Free fermions in disguise: an open chain of six spins with multi-spin terms

Each site has a spin ½ with Pauli matrices X, Y, Z, and a string is a product of these. Enclose the lowest eigenvalue E₀ of
  (a) H = −2X₁ − 3Z₁X₂ − 2Z₁Z₂X₃ − 3Z₂Z₃X₄ − 3Z₃Z₄X₅ − 2Z₅X₆
  (b) H = −2X₁ − 2Z₁X₂ − Z₁Z₂X₃ − 2Z₂Z₃X₄ − Z₃Z₄X₅ − Z₅X₆
  (c) H = −2X₁ − 3Z₁X₂ − 2Z₁Z₂X₃ − 3Z₂Z₃X₄ − 2Z₃Z₄X₅ − Z₅X₆
  (d) H = −X₁ − Z₁X₂ − Z₁Z₂X₃ − Z₂Z₃X₄ − Z₃Z₄X₅ − Z₅X₆

Bounds, including intermediate ones, are rounded outwards (lower ones down, upper ones up). Percentages come from the rounded numbers as printed.

(a) A sum Σ aP of mutually anticommuting strings squares to Σ a², so it is at least −√(Σ a²). Splitting the terms into such groups,
  −3Z₁X₂ − 2Z₁Z₂X₃ − 3Z₂Z₃X₄ ≥ −√(9 + 4 + 9) = −√22
  −3Z₃Z₄X₅ − 2Z₅X₆ ≥ −√(9 + 4) = −√13
  −2X₁ ≥ −2
and E₀ ≥ −2 − √13 − √22 ≥ −10.2960.

Among earlier terms, the j-th anticommutes with just those from number k on, where k = 1, 1, 2, 3, 5 for j = 2 to 6. As k never falls, the anticommutation graph is a unit interval graph, with no claw and no chordless cycle beyond triangles. By the theorem of Fendley and of Elman, Chapman and Flammia, the levels are then all the sums Σ ±ε, where the 1/ε² are the roots of Q(u), the sum over commuting subsets of terms of Π(−u·coefficient²). Let Qⱼ be Q for the first j terms. A subset either omits the j-th term or omits its neighbours. From Q₀ = 1,
  Q₁ = Q₀ − 4uQ₀ = 1 − 4u
  Q₂ = Q₁ − 9uQ₀ = 1 − 13u
  Q₃ = Q₂ − 4uQ₀ = 1 − 17u
  Q₄ = Q₃ − 9uQ₁ = 1 − 26u + 36u²
  Q₅ = Q₄ − 9uQ₂ = 1 − 35u + 153u²
  Q₆ = Q₅ − 4uQ₄ = 1 − 39u + 257u² − 144u³
So x = ε² is a root of x³ − 39x² + 257x − 144:
  0.78 < ε < 0.79, where it goes from about −1.9 to 1.4
  2.75 < ε < 2.76, where it goes from about 1.6 to −7.3
  5.55 < ε < 5.56, where it goes from about −5.5 to 73

Hence E₀ ≥ −0.79 − 2.76 − 5.56 = −9.11 and E₀ ≤ −9.080, with a gap of at least 1.56 to the next distinct level. Numerically (uncertified) E₀ ≈ −9.0881, so the first bound was 13% too low.

(b) Grouping the terms,
  −2X₁ − 2Z₁X₂ − Z₁Z₂X₃ ≥ −√(4 + 4 + 1) = −3
  −2Z₂Z₃X₄ − Z₃Z₄X₅ ≥ −√(4 + 1) = −√5
  −Z₅X₆ ≥ −1
and E₀ ≥ −4 − √5 ≥ −6.2361.

From Q₀ = 1,
  Q₁ = Q₀ − 4uQ₀ = 1 − 4u
  Q₂ = Q₁ − 4uQ₀ = 1 − 8u
  Q₃ = Q₂ − uQ₀ = 1 − 9u
  Q₄ = Q₃ − 4uQ₁ = 1 − 13u + 16u²
  Q₅ = Q₄ − uQ₂ = 1 − 14u + 24u²
  Q₆ = Q₅ − uQ₄ = 1 − 15u + 37u² − 16u³
So x = ε² is a root of x³ − 15x² + 37x − 16:
  0.74 < ε < 0.75, where it goes from about −0.073 to 0.24
  1.55 < ε < 1.56, where it goes from about 0.18 to −0.38
  3.46 < ε < 3.47, where it goes from about −7.1 to 0.49

Hence E₀ ≥ −0.75 − 1.56 − 3.47 = −5.78 and E₀ ≤ −5.750, with a gap of at least 1.48 to the next distinct level. Numerically E₀ ≈ −5.7649, so the first bound was 8.2% too low.

(c) Grouping the terms,
  −2X₁ − 3Z₁X₂ ≥ −√(4 + 9) = −√13
  −2Z₁Z₂X₃ − 3Z₂Z₃X₄ − 2Z₃Z₄X₅ ≥ −√(4 + 9 + 4) = −√17
  −Z₅X₆ ≥ −1
and E₀ ≥ −1 − √13 − √17 ≥ −8.7287.

From Q₀ = 1,
  Q₁ = Q₀ − 4uQ₀ = 1 − 4u
  Q₂ = Q₁ − 9uQ₀ = 1 − 13u
  Q₃ = Q₂ − 4uQ₀ = 1 − 17u
  Q₄ = Q₃ − 9uQ₁ = 1 − 26u + 36u²
  Q₅ = Q₄ − 4uQ₂ = 1 − 30u + 88u²
  Q₆ = Q₅ − uQ₄ = 1 − 31u + 114u² − 36u³
So x = ε² is a root of x³ − 31x² + 114x − 36:
  0.59 < ε < 0.6, where it goes from about −0.031 to 1.1
  1.96 < ε < 1.97, where it goes from about 1.1 to −2.0
  5.17 < ε < 5.18, where it goes from about −40 to 22

Hence E₀ ≥ −0.6 − 1.97 − 5.18 = −7.75 and E₀ ≤ −7.720, with a gap of at least 1.18 to the next distinct level. Numerically E₀ ≈ −7.7304, so the first bound was 13% too low.

(d) Grouping the terms,
  −Z₁X₂ − Z₁Z₂X₃ − Z₂Z₃X₄ ≥ −√(1 + 1 + 1) = −√3
  −Z₃Z₄X₅ − Z₅X₆ ≥ −√(1 + 1) = −√2
  −X₁ ≥ −1
and E₀ ≥ −1 − √2 − √3 ≥ −4.1463.

From Q₀ = 1,
  Q₁ = Q₀ − uQ₀ = 1 − u
  Q₂ = Q₁ − uQ₀ = 1 − 2u
  Q₃ = Q₂ − uQ₀ = 1 − 3u
  Q₄ = Q₃ − uQ₁ = 1 − 4u + u²
  Q₅ = Q₄ − uQ₂ = 1 − 5u + 3u²
  Q₆ = Q₅ − uQ₄ = 1 − 6u + 7u² − u³
So x = ε² is a root of x³ − 6x² + 7x − 1:
  0.4 < ε < 0.41, where it goes from about −0.030 to 0.012
  1.15 < ε < 1.16, where it goes from about 0.077 to −0.0082
  2.11 < ε < 2.12, where it goes from about −0.52 to 0.048

Hence E₀ ≥ −0.41 − 1.16 − 2.12 = −3.69 and E₀ ≤ −3.660, with a gap of at least 0.8 to the next distinct level. Numerically E₀ ≈ −3.6853, so the first bound was 13% too low.